Three lower bounds compared for a cosh-type well on the line

(a) A particle on the line has H = −d²/dx² + V with V = (1/2) cosh²x − 12 sech²x + 10 sech⁴x (ħ²/2m = 1). E₀ is its lowest energy. Bound E₀ by a solvable potential, by a factorization and by Temple's inequality.
(b) As in (a), with V = 2 cosh²x − 12 sech²x + 10 sech⁴x.

Bounds are rounded outwards (lower ones down, upper ones up), and energy variances are rounded up. Gaps, percentages and ratios of misses come from the rounded numbers as printed.

(a) The ground state has no node, so work among even states. Put y = sech²x ∈ (0, 1], so that y′ = −2y tanh x, tanh²x = 1 − y and V = 1/(2y) − 12y + 10y².

The Pöschl–Teller potential V₀ = −2y has levels eₙ = −(1 − 2n)² for n < 1/2, and a continuum from 0. Since
  y(V − V₀ + 8/5) = 1/2 + 8y/5 − 10y² + 10y³ = 10y(y − 3/5)² + 2(y − 1/2)² ≥ 0
min–max gives E₀ ≥ −1 − 8/5 = −13/5.

For real W(x), integrating ‖ψ′ + Wψ‖² by parts gives H = A†A + U, with A = d/dx + W and U = V + W′ − W². As A†A ≥ 0, E₀ ≥ inf U, and a number lies under U if the difference can be written with no negative term. With W = (a + by) tanh x, U = 1/(2y) − a² + (a² − 2ab + a − 2b − 12)y + (2ab − b² + 3b + 10)y² + b²y³, and inf U is largest near a = 2.35 and b = −2.31. For W = (23/10 − 9y/4) tanh x,
  W′ = 34y/5 − 27y²/4 and W² = 529/100 − 391y/25 + 1233y²/80 − 81y³/16
  U = 1/(2y) − 529/100 + 261y/25 − 973y²/80 + 81y³/16
  y(U + 151/100) = 1/2 − 189y/50 + 261y²/25 − 973y³/80 + 81y⁴/16 = (y − 5/6)²[(81/16)(y − 149/405)² + 799/25920] + 19/6912 + y/4800 ≥ 0
so E₀ ≥ −151/100 = −1.51.

Let E₁ be the next level in this sector. The Pöschl–Teller potential V₀ = −12y has levels eₙ = −(3 − 2n)² for n < 3/2, and a continuum from 0. Since
  y(V − V₀ − 5/2) = 1/2 − 5y/2 + 10y³ = 10y(y − 3/10)² + 6(y − 17/60)² + 11/600 ≥ 0
min–max gives E₁ ≥ −1 + 5/2 = 3/2. If E₁ ≥ ρ, then (H − E₀)(H − ρ) ≥ 0, so a state of mean energy η < ρ and variance σ² gives Temple's bounds η − σ²/(ρ − η) ≤ E₀ ≤ η.

For ψ = (1 − y/2)φ with φ = (sech x)^(5/2), (H + 1)ψ = (1/(2y) − 11/2 + 51y/8 + 29y²/8 − 5y³)φ. Averaging over the normalized φ², ⟨yⁿ⁺¹⟩/⟨yⁿ⟩ = (2n + 5)/(2(n + 3)), so ⟨1/y²⟩ = 8/3, ⟨1/y⟩ = 4/3, ⟨y⟩ = 5/6, ⟨y²⟩ = 35/48, ⟨y³⟩ = 21/32, ⟨y⁴⟩ = 77/128, ⟨y⁵⟩ = 143/256 and ⟨y⁶⟩ = 2145/4096. Then
  ‖ψ‖² = ⟨1 − y + y²/4⟩ = 1 − 5/6 + 35/192 = 67/192
  (ψ, (H + 1)ψ) = ⟨1/(2y) − 23/4 + 73y/8 + 7y²/16 − 109y³/16 + 5y⁴/2⟩ = 2/3 − 23/4 + 365/48 + 245/768 − 2289/512 + 385/256 = −65/512
  ‖(H + 1)ψ‖² = ⟨1/(4y²) − 11/(2y) + 293/8 − 133y/2 − 271y²/64 + 3239y³/32 − 3239y⁴/64 − 145y⁵/4 + 25y⁶⟩ = 2/3 − 22/3 + 293/8 − 665/12 − 9485/3072 + 68019/1024 − 249403/8192 − 20735/1024 + 53625/4096 = 2271/8192
so η = −1 + (−65/512)/(67/192) = −731/536 and σ² = (2271/8192)/(67/192) − (195/536)² < 0.663. Thus E₀ ≥ −731/536 − 0.663/(3/2 + 731/536) > −1.596.

So −1.510 ≤ E₀ ≤ −1.363, a gap of 11% of the zero-point energy (1.37). Numerically (uncertified) E₀ ≈ −1.4332. On the same scale the lower bounds −2.600, −1.510 and −1.596 miss it by 85%, 5.6% and 12%, and the upper by 5.1%. Here the factorization comes 0.1628/0.0768 ≈ 2.1 times closer than Temple's inequality.

(b) Put y = sech²x ∈ (0, 1], so that y′ = −2y tanh x, tanh²x = 1 − y and V = 2/y − 12y + 10y².

The Pöschl–Teller potential V₀ = −2y has levels eₙ = −(1 − 2n)² for n < 1/2, and a continuum from 0. Since
  y(V − V₀ − 3/4) = 2 − 3y/4 − 10y² + 10y³ = (y − 7/10)²(31/8 + 10y) + (1/8)(y − 9/10)² ≥ 0
min–max gives E₀ ≥ −1 + 3/4 = −1/4.

With W = (a + by) tanh x, U = 2/y − a² + (a² − 2ab + a − 2b − 12)y + (2ab − b² + 3b + 10)y² + b²y³, and inf U is largest near a = 3.22 and b = −2.47. For W = (63/20 − 12y/5) tanh x,
  W′ = 159y/20 − 36y²/5 and W² = 3969/400 − 10017y/400 + 522y²/25 − 144y³/25
  U = 2/y − 3969/400 + 8397y/400 − 452y²/25 + 144y³/25
  y(U − 37/50) = 2 − 853y/80 + 8397y²/400 − 452y³/25 + 144y⁴/25 = (144/25)(y² − 113y/72 + 7/12)² + (61/720)(y − 417/610)² + 199/488000 ≥ 0
so E₀ ≥ 37/50 = 0.74.

The Pöschl–Teller potential V₀ = −20y has levels eₙ = −(4 − 2n)² for n < 2, and a continuum from 0. Since
  y(V − V₀ − 48/5) = 2 − 48y/5 + 8y² + 10y³ = (y − 2/5)²(8 + 10y) + 8(y − 3/10)² ≥ 0
min–max gives E₁ ≥ −4 + 48/5 = 28/5.

For ψ = (1 − y/2)φ with φ = sech³x, (H − 1)ψ = (2/y − 11 + 13y + y² − 5y³)φ. Averaging over the normalized φ², ⟨yⁿ⁺¹⟩/⟨yⁿ⟩ = 2(n + 3)/(2n + 7), so ⟨1/y²⟩ = 15/8, ⟨1/y⟩ = 5/4, ⟨y⟩ = 6/7, ⟨y²⟩ = 16/21, ⟨y³⟩ = 160/231, ⟨y⁴⟩ = 640/1001, ⟨y⁵⟩ = 256/429 and ⟨y⁶⟩ = 4096/7293. Then
  ‖ψ‖² = ⟨1 − y + y²/4⟩ = 1 − 6/7 + 4/21 = 1/3
  (ψ, (H − 1)ψ) = ⟨2/y − 12 + 37y/2 − 11y²/2 − 11y³/2 + 5y⁴/2⟩ = 5/2 − 12 + 111/7 − 88/21 − 80/21 + 1600/1001 = −89/2002
  ‖(H − 1)ψ‖² = ⟨4/y² − 44/y + 173 − 282y + 127y² + 136y³ − 129y⁴ − 10y⁵ + 25y⁶⟩ = 15/2 − 55 + 173 − 1692/7 + 2032/21 + 21760/231 − 82560/1001 − 2560/429 + 102400/7293 = 4999/14586
so η = 1 + (−89/2002)/(1/3) = 1735/2002 and σ² = (4999/14586)/(1/3) − (267/2002)² < 1.02. Thus E₀ ≥ 1735/2002 − 1.02/(28/5 − 1735/2002) > 0.651.

So 0.740 ≤ E₀ ≤ 0.867, a gap of 8.2% of the zero-point energy (1.55). Numerically (uncertified) E₀ ≈ 0.8336. On the same scale the lower bounds −0.250, 0.740 and 0.651 miss it by 70%, 6.0% and 12%, and the upper by 2.2%. Here the factorization comes 0.1826/0.0936 ≈ 2.0 times closer than Temple's inequality.